H in a slab of width 20 and in a magnetic field of 0.1, m = −1: a lower bound from the local energy, built term by term

An electron moves at distance r from a nucleus of charge 1 fixed at the origin. A magnetic field of strength 0.1 is parallel to z. In the symmetric gauge, and with spin left out, it adds 0.1²/8 times the squared distance from the axis, and 0.1/2 times the angular momentum about it. A hard wall confines it to −10 ≤ z ≤ 10. E is the lowest level with angular momentum −1 about the z axis. In atomic units
  H = −∇²/2 + V, with V = −1/r + (r² − z²)/800 − 1/20.
A large variational calculation gives E ≈ −0.150712 (computed). The task is to prove a lower bound without a basis set.

The configurations are |z| ≤ r with −10 ≤ z ≤ 10. The lowest state is unique and has no nodes beyond those that its symmetry forces, so it is χ times a function of r and z that is even in z, where χ = x − iy. As ∇²χ = 0, ∇²(χf) = χΔf, where Δf = ∇²f + 2∇χ·∇f/χ. Then
  |∇r|² = 1, |∇z|² = 1, ∇r·∇z = z/r, Δr = 4/r, Δz = 0.

The local energy of φ = χ exp(−S) is
  W = Hφ/φ = V + ΔS/2 − |∇S|²/2.
For any state ψ of this form, integration by parts gives ⟨ψ|H − W|ψ⟩ = ∫|∇ψ − ψ∇φ/φ|²/2 ≥ 0, so E ≥ inf W (Barta's inequality). Here S must be finite inside the region. It may have cusps, but no kink across a surface, which would add a delta function to W. W is concave in the coefficients of S, so optimizing them is a convex problem with one constraint for each configuration, and only a few constraints are active. Adding a multiple of f to S changes W at the rate Δf/2 − ∇S·∇f. It can raise the best bound by at most its coefficient times the sum of these rates, weighted by the active constraints' Lagrange multipliers. Limits are for ε → 0⁺. Where W diverges, the constraint is that its leading coefficient is not negative, and the rates are those of that coefficient. The rates use the printed coefficients. Multipliers and optimized values are only computed. The multipliers add up to 1, apart from those where W diverges, and negligible ones are left out. “Proved” means that W ≥ the bound, with its denominators cleared, was verified rigorously for all configurations by Bernstein subdivision. Proved bounds are rounded down, and the gaps and their percentages come from the bounds and E as printed.

Start with S = αr + β ln(100 − z²), for which
  W = (2α − 1)/r + (r² − z²)/800 − α²/2 − 1/20 − β/(100 − z²) + 2αβz²/(r(100 − z²)) − 2(β² + β)z²/(100 − z²)².
With β = 0 and α = 0.5, E ≥ −0.175 is proved, which leaves a gap of 0.024 to the computed E.
At the optimum, the active constraints are:
  (1) r = 5, z = 5 (along +z): W = −α²/2 + 2αβ/15 − 2β²/225 + 2α/5 − β/45 − 1/4, multiplier 1
  (2) r = 10, z = 10 − ε (at the wall, along +z): ε²W → −β²/2 − β/2, multiplier 0.089
  (3) r = ε, z = 0 (at the origin, at 90° to +z): εW → 2α − 1, multiplier 0.05
Constraint (1) lies on r = z, where
  W = (2α − 1)/z − 1/20 − β/(100 − z²) − 2βz²/(100 − z²)² − (α − 2βz/(100 − z²))²/2.

Each new term comes from a scan of simple ones, with constants sized from the variational wave function. Every candidate in turn is added, with all the coefficients roughly optimized, and one is picked by how much of the gap it closes, with a penalty for a long Δf. The other candidates shown are sampled afterwards, favouring those that gain, but leaving out any that beat it or nearly tie. Pairs of the candidates shown are tried too, though some may be skipped. A pair is kept only if it looks clearly better than those tried that include the term picked and have no tiny coefficient. The search also tries dropping a term that it added earlier, or changing any constant in it. These tries are reported only when they are adopted.

Round 1. About 35 candidates are tried for a term γf, including these:
  f = r(r² − z²)/(5 + r), Δf = 16r/(5 + r) − 8z²/(r(5 + r)) − 10r²/(5 + r)² + 10z²/(5 + r)² + 2r³/(5 + r)³ − 2rz²/(5 + r)³.
  f = 1/(10 + r + z) + 1/(10 + r − z), Δf = −4/(r(10 + r + z)²) + 4/(10 + r + z)³ + 4z/(r(10 + r + z)³) − 4/(r(10 + r − z)²) + 4/(10 + r − z)³ − 4z/(r(10 + r − z)³).
  f = ln(50 + r²), Δf = 10/(50 + r²) − 4r²/(50 + r²)².
  f = r² − z², Δf = 8.
  f = ln(10 + z²), Δf = 2/(10 + z²) − 4z²/(10 + z²)².
  f = 1/(2 + r + z) + 1/(2 + r − z), Δf = −4/(r(2 + r + z)²) + 4/(2 + r + z)³ + 4z/(r(2 + r + z)³) − 4/(r(2 + r − z)²) + 4/(2 + r − z)³ − 4z/(r(2 + r − z)³).
With all the coefficients optimized again:
  f | rates at (1), (2), (3) | weighted sum | best γ | bound
  r(r² − z²)/(5 + r) | 2, 0, 0 | 2 | 0.013 | −0.1532
  1/(10 + r + z) + 1/(10 + r − z) | −0.002, 0, −0.04 | −0.004 | −4.6 | −0.1662
  ln(50 + r²) | −0.0089, 0, 0 | −0.0089 | no gain (meaning under about 1% of what is left to gain)
  r² − z² | 4, 0, 0 | 4 | 0.0085 | −0.1560
  ln(10 + z²) | −0.16, 0, 0 | −0.16 | −0.095 | −0.1706
  1/(2 + r + z) + 1/(2 + r − z) | −0.094, 0, −1 | −0.14 | −0.28 | −0.1666
Keep r(r² − z²)/(5 + r), so that S = αr + β ln(100 − z²) + γr(r² − z²)/(5 + r).
With γ = 0.013, β = 0 and α = 0.515, E ≥ −0.1533 is proved, which leaves a gap of 0.0026.
At the optimum, the active constraints are:
  (1) r = 5, z = 0 (at 90° to +z): multiplier 0.6
  (2) r = 2.46, z = 2.46 (along +z): multiplier 0.4
Constraint (1) lies on z = 0, where
  W = (2α − 1)/r − β/100 − 1/20 + r²/800 + 8γr/(5 + r) − 5γr²/(5 + r)² + γr³/(5 + r)³ − (α + 3γr²/(5 + r) − γr³/(5 + r)²)²/2.

Round 2. About 35 candidates are tried for a term δf, including these:
  f = ln(50 + r²).
  f = ln(5 + r), Δf = 4/(r(5 + r)) − 1/(5 + r)².
  f = 1/(2 + r + z) + 1/(2 + r − z).
  f = (r² − z²)/(5 + r²), Δf = 8/(5 + r²) − 18r²/(5 + r²)² + 18z²/(5 + r²)² + 8r⁴/(5 + r²)³ − 8r²z²/(5 + r²)³.
  f = z⁴, Δf = 12z².
  f = z²/(2 + r)², Δf = 2/(2 + r)² − 16z²/(r(2 + r)³) + 6z²/(2 + r)⁴.
  f = z², Δf = 2.
The rates are left out, because not all their weighted sums are reliable.
With all the coefficients optimized again:
  f | best δ | bound
  ln(50 + r²) | 0.13 | −0.15282
  ln(5 + r) | −0.23 | −0.15263
  1/(2 + r + z) + 1/(2 + r − z) | −0.047 | −0.15171
  (r² − z²)/(5 + r²) | 0.014 | −0.15179
  z⁴ | no gain
  z²/(2 + r)² | −0.023 | −0.15189
  z² | −0.0020 | −0.15316
Some of their pairs, including the one that looked best, as δf + ηg:
  f | g | best δ, η | bound
  1/(2 + r + z) + 1/(2 + r − z) | z⁴ | −0.063, −0.000011 | −0.15145
  z²/(2 + r)² | z² | −0.027, 0.0014 | −0.15159
  (r² − z²)/(5 + r²) | z⁴ | 0.019, −0.000016 | −0.15119
  ln(5 + r) | z² | −0.23, −0.00051 | −0.15260
Keep (r² − z²)/(5 + r²) and z⁴, so that S = αr + β ln(100 − z²) + γr(r² − z²)/(5 + r) + δ(r² − z²)/(5 + r²) + ηz⁴.
With η = −0.000016, δ = 0.019, γ = 0.0152, β = −0.227 and α = 0.5011, E ≥ −0.15121 is proved, which leaves a gap of 0.00050.

So far, S = 0.5011r − 0.227 ln(100 − z²) + 0.0152r(r² − z²)/(5 + r) + 0.019(r² − z²)/(5 + r²) − 0.000016z⁴
gives E ≥ −0.15121. The gap is 2.1% of the first one. Optimized, all the terms give −0.15119, and leaving out one that was added earlier would give:
  without r(r² − z²)/(5 + r): −0.1639
  without (r² − z²)/(5 + r²): −0.1532

The search went further. Those steps are left out, as each gained little or was not proved, but they did lead to a better bound. The best one proved is E ≥ −0.15117, which leaves a gap of 0.00046, and comes from
  S = 0.5011r − 0.225 ln(100 − z²) + 0.0151r(r² − z²)/(5 + r) + 0.018(r² − z²)/(5 + r²) − 0.000015z⁴ + 0.001 ln(5 + r² − z²).